Eleven strictly correlated electrons in an exponential dot with a dome-shaped core

In the continuous plane, eleven electrons have a density ρ that is the sum of a part ∝ (1 − r²/4) for r < 2, holding 8, and a part ∝ exp(−2r/3), holding 3. Pairs at distance d repel with w = 1/√(d² + 1). V is the least mean repulsion of any plan, a joint distribution of the 11 positions with density ρ.

Bounds on V are rounded outwards (lower ones down, upper ones up), and percentages come from the printed numbers.

A first bound uses only ∫r²ρ = 8·(4/3) + 3·13.5 = 307/6. As Σ_{i<j} d² = 11Σ|r_i|² − |Σr_i|², the mean d² of the 55 pairs is at most (1/5)·(307/6) ≈ 10.2, and since w is falling and convex in d², V is at least 55 times w at that d²: V ≥ 16.4.

Upper bounds. The mean number N(r) within r is 1, 2, … at r = 0.475, 0.685, 0.856, 1.01, 1.16, 1.30, 1.46, 1.63, 1.90, 3.43. Cut ρ into 2200 thin annuli of equal weight, deal them into 200 equally likely configurations, optimize each one's angles and rotate it at random. Placing electrons at N(r) = t, 1 + t, 2 + t, … for 0 < t < 1 gives V ≤ 25.201, the zigzag t, 2 − t, 2 + t, 4 − t, 4 + t, … gives 25.170, and annealing the deal gives 25.164 (7 s).

Lower bounds. Suppose w ≥ g = u(r) + u(r′) + Σ_{l≤L} K_l(r, r′) cos lθ at all radii and mutual angles θ, where each kernel K_l is positive semidefinite. Summed over all pairs and self-pairs, its term is a sum of squared multipole moments, which average at least those of ρ (zero for l > 0). So V ≥ 10∫ρu + ½∬ρρK₀ − ½Σ∫ρK_l(r, r). A semidefinite program finds g in 20 radial splines, and interval arithmetic checks it everywhere, lowering it slightly where needed. Gaps to the best plan are relative to its repulsion:
L | unknowns | V ≥ | gap | time | g at r = r′ = 1.2
0 | 210 | 19.984 | 21% | 4 s | 0.384
1 | 420 | 23.913 | 5.0% | 7 s | 0.504 + 0.154 cos θ
2 | 630 | 24.824 | 1.4% | 7 s | 0.550 + 0.212 cos θ + 0.047 cos 2θ
3 | 840 | 25.048 | 0.46% | 13 s | 0.569 + 0.239 cos θ + 0.066 cos 2θ + 0.015 cos 3θ
4 | 1050 | 25.095 | 0.27% | 16 s | 0.576 + 0.249 cos θ + 0.074 cos 2θ + 0.021 cos 3θ + 0.005 cos 4θ
6 | 1470 | 25.101 | 0.25% | 22 s | 0.579 + 0.255 cos θ + 0.079 cos 2θ + 0.025 cos 3θ + 0.007 cos 4θ + 0.001 cos 5θ
8 | 1890 | no gain | 0.25% | 30 s | 0.579 + 0.255 cos θ + 0.079 cos 2θ + 0.025 cos 3θ + 0.007 cos 4θ + 0.001 cos 5θ
Terms of g under 0.0005 in size are left out.

So 25.101 ≤ V ≤ 25.164. What follows is uncertified.

The bound's derivative approximates the Kantorovich potential v = δV/δρ; a trap −v would balance the repulsion. The last three columns are averages over the best plan, for an electron at r and for the count within r:
r | N(r) | ρ | v − v(6.6) | outward force | distance to nearest neighbour | count's variance
0.21 | 0.20 | 1.4 | 4.76 | 0.33 | 0.79 | 0.16
0.37 | 0.62 | 1.4 | 4.69 | 0.56 | 0.83 | 0.24
0.63 | 1.71 | 1.3 | 4.50 | 0.91 | 0.79 | 0.35
0.82 | 2.78 | 1.2 | 4.31 | 1.1 | 0.85 | 1.03
0.99 | 3.87 | 1.1 | 4.10 | 1.3 | 0.90 | 0.34
1.2 | 5.30 | 0.91 | 3.80 | 1.5 | 0.94 | 0.31
1.3 | 5.98 | 0.82 | 3.65 | 1.5 | 0.98 | 0.81
1.5 | 7.26 | 0.64 | 3.36 | 1.5 | 1.1 | 1.00
1.7 | 8.32 | 0.42 | 3.04 | 1.4 | 1.2 | 0.29
2.2 | 9.29 | 0.049 | 2.39 | 1.2 | 1.6 | 0.22
4.5 | 10.40 | 0.011 | 0.661 | 0.44 | 3.5 | 0.24
6.6 | 10.80 | 0.0026 | 0 | 0.22 | 5.5 | 0.16

How closely the rounded series for g follow w at r = r′ = 1.2:
θ | w | L = 1 | L = 2 | L = 4 | L = 6
15° | 0.954 | 0.653 | 0.795 | 0.898 | 0.915
30° | 0.849 | 0.637 | 0.757 | 0.826 | 0.835
45° | 0.737 | 0.613 | 0.700 | 0.732 | 0.734
60° | 0.640 | 0.581 | 0.633 | 0.640 | 0.639
75° | 0.565 | 0.544 | 0.564 | 0.564 | 0.563
90° | 0.508 | 0.504 | 0.503 | 0.507 | 0.507
105° | 0.465 | 0.464 | 0.454 | 0.465 | 0.465
120° | 0.434 | 0.427 | 0.421 | 0.433 | 0.433
150° | 0.396 | 0.371 | 0.390 | 0.395 | 0.395
180° | 0.385 | 0.350 | 0.385 | 0.385 | 0.384

Each program's dual is a relaxed pair distribution. In any plan 11 + 2⟨Σ_{i<j} cos lθ⟩ is a mean square, but these distributions need to keep it nonnegative only for l ≤ L:
l | L = 1 | L = 2 | L = 4 | L = 6 | plan
1 | 0.3 | 0.4 | 0.6 | 0.6 | 0.5
2 | −90 | 2.1 | 0.9 | 1.0 | 0.6
3 | 40 | −79 | 3 | 3.0 | 2.3
4 | 96 | 53 | 4 | 4 | 4
5 | −31 | 19 | −20 | 1.0 | 1.7
6 | −54 | 71 | 61 | 20 | 5

Some of the plan's configurations, as radii and angles from the outermost, with their repulsion before rounding:
3.6 at 0°, 3.3 at 148°, 1.9 at 250°, 1.3 at 95°, 1.2 at 305°, 1.2 at 45°, 1.2 at 196°, 0.96 at 354°, 0.92 at 145°, 0.63 at 253°, 0.15 at 68°: repulsion 25.3
4.5 at 0°, 2.7 at 156°, 1.8 at 240°, 1.4 at 91°, 1.4 at 299°, 1.2 at 39°, 1.0 at 348°, 0.98 at 194°, 0.86 at 138°, 0.57 at 260°, 0.26 at 54°: repulsion 25.3
5.4 at 0°, 2.3 at 160°, 1.7 at 238°, 1.5 at 92°, 1.4 at 298°, 1.3 at 38°, 1.1 at 347°, 0.89 at 196°, 0.79 at 135°, 0.55 at 268°, 0.33 at 48°: repulsion 25.2
5.6 at 0°, 2.3 at 170°, 1.6 at 243°, 1.6 at 97°, 1.4 at 302°, 1.3 at 42°, 1.1 at 352°, 0.85 at 201°, 0.84 at 140°, 0.50 at 278°, 0.40 at 62°: repulsion 25.2
5.6 at 0°, 2.4 at 175°, 1.7 at 84°, 1.7 at 284°, 1.2 at 231°, 1.2 at 28°, 1.2 at 337°, 1.0 at 131°, 0.70 at 185°, 0.48 at 289°, 0.45 at 65°: repulsion 25.1